Bose–Hubbard model on the Kekulé honeycomb lattice at fixed chemical potential: moment bootstrap

Each site of the infinite Kekulé honeycomb lattice (disjoint hexagons, joined by link bonds) holds any number of bosons, n = b†b. A site has 2 hexagon bonds and 1 link bond.
H = −Σ_hexagon (b_i†b_j + h.c.) − ½ Σ_link (b_i†b_j + h.c.) + 3 Σ n_i(n_i − 1) − 2 Σ n_i.
Bound e, the lowest energy per site over all particle numbers.

Bounds and proved ranges are rounded outwards (lower ends down, upper ends up). Gaps come from the rounded bounds.

For a first lower bound, dropping (b_i − b_j)†(b_i − b_j) ≥ 0 from every bond leaves 3n(n − 1) − (9/2)n on each site. For n = 0, 1, 2, … this convex function starts 0, −9/2, −3, 9/2, so e ≥ −9/2.

Trial states give the upper bounds −2.763 from a mean-field product with ⟨n⟩ = 1.07 and |⟨b⟩| = 0.89; −2.834 from a product of clusters of 4 sites.

The bootstrap works with the moments of a large periodic lattice's ground state, which stays a ground state when averaged over the space group, complex conjugation and the global phase. Let 1 be a neighbour of site 0 across a hexagon bond and 2 be a neighbour across a link bond, and average over the choices. Then
e = −2⟨n⟩ + 3⟨b†²b²⟩ − 2⟨b₀†b₁⟩ − ½⟨b₀†b₂⟩.
Minimizing this under constraints that the ground state obeys gives a lower bound. For any operators O, the matrix ⟨O†O′⟩ is positive (positivity), and ⟨[H, O]⟩ = 0 (stationarity). As no O can lower the energy, the matrix G(O, O′) = ½⟨O†[H, O′] + O′†[H, O]⟩ is positive too (stability). For example,
G(b, b) = 2⟨n⟩ − 6⟨b†²b²⟩ + 2⟨b₀†b₁⟩ + ½⟨b₀†b₂⟩
G(b†, b†) = −2 + 10⟨n⟩ + 6⟨b†²b²⟩ − 2⟨b₀†b₁⟩ − ½⟨b₀†b₂⟩
G(n, n) = 2⟨b₀†b₁⟩ + ½⟨b₀†b₂⟩
G(b², b²) = −2⟨b†²b²⟩ − 12⟨b†³b³⟩ + 4⟨b₀†²b₀b₁⟩ + ⟨b₀†²b₀b₂⟩
G(b†b², b†b²) = −4⟨b†²b²⟩ − 16⟨b†³b³⟩ − 6⟨b†⁴b⁴⟩ + 4⟨b₀†²b₀b₁⟩ + ⟨b₀†²b₀b₂⟩ + 2⟨b₀†³b₀²b₁⟩ + ½⟨b₀†³b₀²b₂⟩
G(b†², b†²) = 4 + 80⟨n⟩ + 74⟨b†²b²⟩ + 12⟨b†³b³⟩ − 8⟨b₀†b₁⟩ − 2⟨b₀†b₂⟩ − 4⟨b₀†²b₀b₁⟩ − ⟨b₀†²b₀b₂⟩
G(b, b†b²) = −4⟨b†²b²⟩ − 6⟨b†³b³⟩ + 2⟨b₀†²b₀b₁⟩ + ½⟨b₀†²b₀b₂⟩

The first rung is positivity for the operators 1, b₀², b₀³, and b, b† and n on site 0 and its 3 neighbours. Later rungs add stationarity and stability, which grow with the moments in use, and these groups of operators with their adjoints (not counting any that the first rung has):
hops (6 operators): b_i†b_j, n_j on bonds at site 0
far (30 operators): b within three steps
two-step (18 operators): b_i†b_k for two-step paths that contain site 0
cubics (32 operators): b_i, n_i b_i, n_i b_j, b_i†b_j² on the hops' bonds
pairs (13 operators): b_i², b_i b_j there
quartics (19 operators): b_i†²b_i², b_i†²b_i b_j, n_i n_j there
integers: ⟨O†(n₀ − m)(n₀ − m − 1)O′⟩ is positive, for m = 0…3 and O of degree 2 or less
Each dual certificate is checked in interval arithmetic. Its residual is controlled by a priori bounds ⟨b†ᵏbᵏ⟩ ≤ 1.8, 1.4, 0.84, 0.71, … for k = 1, 2, …, which follow from G(bᵏ, bᵏ) ≥ 0.

Each row keeps the earlier constraints. Where there was a choice, the first column shows the gap that each candidate would leave, and the best was taken. Gaps to −2.834 are relative to the size of the best trial state's hopping energy, which is 1.99.
gap if added | added | moments | largest matrix | e ≥ | gap | seconds (other candidates excluded)
– | first rung | 11 | 5 | −4.688 | 93% | 0.03
– | stationarity and stability | 20 | 5 | −4.688 | 93% | 0.03
hops 24%, far 93%, two-step 58%, cubics 26%, pairs 93%, quartics 73%, integers 84% | hops | 79 | 11 | −3.303 | 24% | 0.06
far 24%, two-step 19%, cubics 17%, pairs 19%, quartics 15%, integers 24% | quartics | 178 | 30 | −3.136 | 15% | 0.1
far 15%, two-step 12%, cubics 14%, pairs 15%, integers 15% | two-step | 268 | 48 | −3.069 | 12% | 0.2
far 12%, cubics 11%, pairs 11%, integers 12% | cubics | 470 | 48 | −3.047 | 11% | 0.5
far 8.3%, pairs 11%, integers 11% | far | 866 | 48 | −3.000 | 8.3% | 2
pairs 8.3%, integers 8.3% | integers | 874 | 48 | −2.999 | 8.3% | 2
– | pairs | 874 | 48 | −2.999 | 8.3% | 3
The last rung has 128 stationarity equations. Its gap is 16% without stability, 11% without cubics, 11% without hops, 11% without quartics, 11% without far, 10% without two-step, 8.4% without stationarity and still 8.3% without integers or without pairs.

Some optimal moments of the first and last rungs follow. They are uncertified, and quantities at an optimum use their unrounded values. Extremizing a moment on the last rung, with the energy held below the best trial state's, proves a range for it. A dash marks a first-rung moment that isn't in e.
moment | first rung | last rung | proved range
⟨n⟩ | 1.25 | 1.09 | 0.94 to 1.21
⟨b†²b²⟩ | 0.31 | 0.41 | 0.19 to 0.58
⟨b₀†b₁⟩ | 1.25 | 0.84 | 0.59 to 0.95
⟨b₀†b₂⟩ | 1.25 | 0.77 | 0.27 to 0.93
⟨n₀n₁⟩ | – | 1.10 | 0.80 to 1.35
⟨b†³b³⟩ | – | 0.050 | 0.007 to 0.082
At the last optimum, G(b, b†b²)² ≤ G(b, b) G(b†b², b†b²) reads 0.497² ≤ 1.76 × 0.731. The bounds leave open whether the density is exactly 1. Maximizing e under the same constraints, with no trial state, gives e ≤ −1.873. In all, −2.999 ≤ e ≤ −2.834. Fitted to the last rung's moments, the operator A ≈ b₀ + 1.44n₀b₀ − 0.68 Σ_hexagon b_j − 0.29 Σ_link b_j + 0.058n₀ Σ_hexagon b_j + 0.023n₀ Σ_link b_j − 0.32 Σ_hexagon n_j b_j − 0.046 Σ_link n_j b_j has ⟨A†A⟩ = 0.0064 before rounding, against 1.1 for its first term alone, so its square is a nearly tight constraint.

With stationarity, stability, hops, quartics and two-step added, at other chemical potentials:
coefficient of Σ n | e ≥ | trial state's e | ⟨n⟩
1 | −0.54 | −0.40 | 0.30 to 0.74
−1/2 | −1.64 | −1.40 | 0.57 to 1.03
−7/2 | −4.89 | −4.63 | 1.05 to 1.55
−5 | −7.12 | −6.82 | 1.31 to 1.81